Three different atoms in a one-dimensional trap

Atoms A, B and C of masses 4, 3 and 3 move on a continuous line, each in a harmonic trap with ħ = ω = 1. Pairs repel by gδ(x − x′), with g(AB) = 0.5, g(AC) = 1 and g(BC) = 10. E is the lowest level of even parity of the internal motion, without the centre of mass's ½.

Bounds are rounded outwards (lower ones down, upper ones up). Gaps come from the printed numbers.

In mass-scaled coordinates this is a plane oscillator, where a pair of reduced mass μ makes a δ line of strength γ = g√μ: 0.5√(12/7) = 0.65465 for AB, 1√(12/7) = 1.3093 for AC and 10√(3/2) = 12.247 for BC. Each ordering fills a wedge of angle φ, with cos²φ = (12/7) × (12/7)/4² = 9/49 (64.623°) for BAC, cos²φ = (12/7) × (3/2)/3² = 2/7 (57.688°) for ABC and cos²φ = (12/7) × (3/2)/3² = 2/7 (57.688°) for ACB. Free levels are 1, 3, 3, 3, 5, 5, 5, 5, …, and hard cores on all three pairs give 1 + 180°/64.623° in BAC, so 1 ≤ E ≤ 3.786.

In the free state with (0, 0) quanta along and across AB, √π V = 0.65465 + 1.3093 + 12.247 ≈ 14.211, so first order estimates 1 + 14.211/√π = 9.018, beyond even the hard-core value.

Weinstein weakens each line by letting it act on only n Hermite modes. With G their free resolvent, each negative eigenvalue of 1/γ + G(ε) is a level lifted above ε. Take ε = 2.22 and the mode exp(−x²/2), which leaves 1.72 for the motion across. On one line G = Γ(−0.61)/2Γ(−0.11) = 0.1906. Between lines √π G = Σⱼ C(2j, j) 4⁻ʲ cos²ʲφ/(2j + 1 − ε):
AB and AC: −1/1.22 + (9/98)/0.78 + (243/19208)/2.78 + 0.00194/4.78 + 0.000311/6.78 + …, so the whole series gives G = −0.3932
AB and BC: −1/1.22 + (1/7)/0.78 + (3/98)/2.78 + (5/686)/4.78 + (5/2744)/6.78 + …, so G = −0.3519
AC and BC: −1/1.22 + (1/7)/0.78 + (3/98)/2.78 + (5/686)/4.78 + (5/2744)/6.78 + …, so G = −0.3519.
On AB, AC and BC, 1/γ + G = [[1.5275 + 0.1906, −0.3932, −0.3519], [−0.3932, 0.7638 + 0.1906, −0.3519], [−0.3519, −0.3519, 0.0816 + 0.1906]], with eigenvalues −0.012, 1.05 and 1.91. Of one free level under 2.22, none can stay, so E ≥ 2.22. At 2.27, [[1.763, −0.370, −0.326], [−0.370, 1.000, −0.326], [−0.326, −0.326, 0.318]] lifts zero of one, too few.

Rayleigh–Ritz with polynomials in each wedge's polar coordinates gives upper bounds. Gaps are relative to the shift from 1, about 1.51.
n | trial functions | lower | upper | gap | time
1 | 7 | 2.22 | 2.57 | 23% | 0.13 s
2 | 19 | 2.484 | 2.511 | 1.8% | 0.14 s
4 | 61 | 2.5052 | 2.5098 | 0.30% | 0.15 s
8 | 127 | 2.5085 | 2.5098 | 0.086% | 0.23 s
16 | 271 | 2.50939 | 2.50974 | 0.023% | 0.48 s
32 | 433 | 2.50962 | 2.50974 | 0.0079% | 1.0 s
So 2.50962 ≤ E ≤ 2.50974. Eight modes give 2.204 without AB (whose trial ⟨V⟩ is 0.226), 2.106 without AC (whose trial ⟨V⟩ is 0.205) and 1.731 without BC (whose trial ⟨V⟩ is 0.060).

The same methods enclose the other low levels of this symmetry.
level | free | bounds (lower at n = 8) | all cores hard
second | 3 | [3.476719, 3.476730] | 1 + 180°/57.688° ≈ 4.120 in ABC
third | 3 | [3.900290, 3.900308] | 1 + 180°/57.688° ≈ 4.120 in ACB
fourth | 3 | [4.4165, 4.4199] | 3 + 180°/64.623° ≈ 5.785 in BAC
fifth | 5 | [5.303312, 5.303318] | 3 + 180°/57.688° ≈ 6.120 in ABC
sixth | 5 | [5.474585, 5.474605] | 3 + 180°/57.688° ≈ 6.120 in ACB

Scaling all couplings:
g(AB), g(AC), g(BC) | lower at n = 16 | upper
0.05, 0.1, 1 | 1.543687 | 1.543716
0.25, 0.5, 5 | 2.19141 | 2.19166
1, 2, 20 | 2.86889 | 2.86922
5, 10, 100 | 3.551169 | 3.551217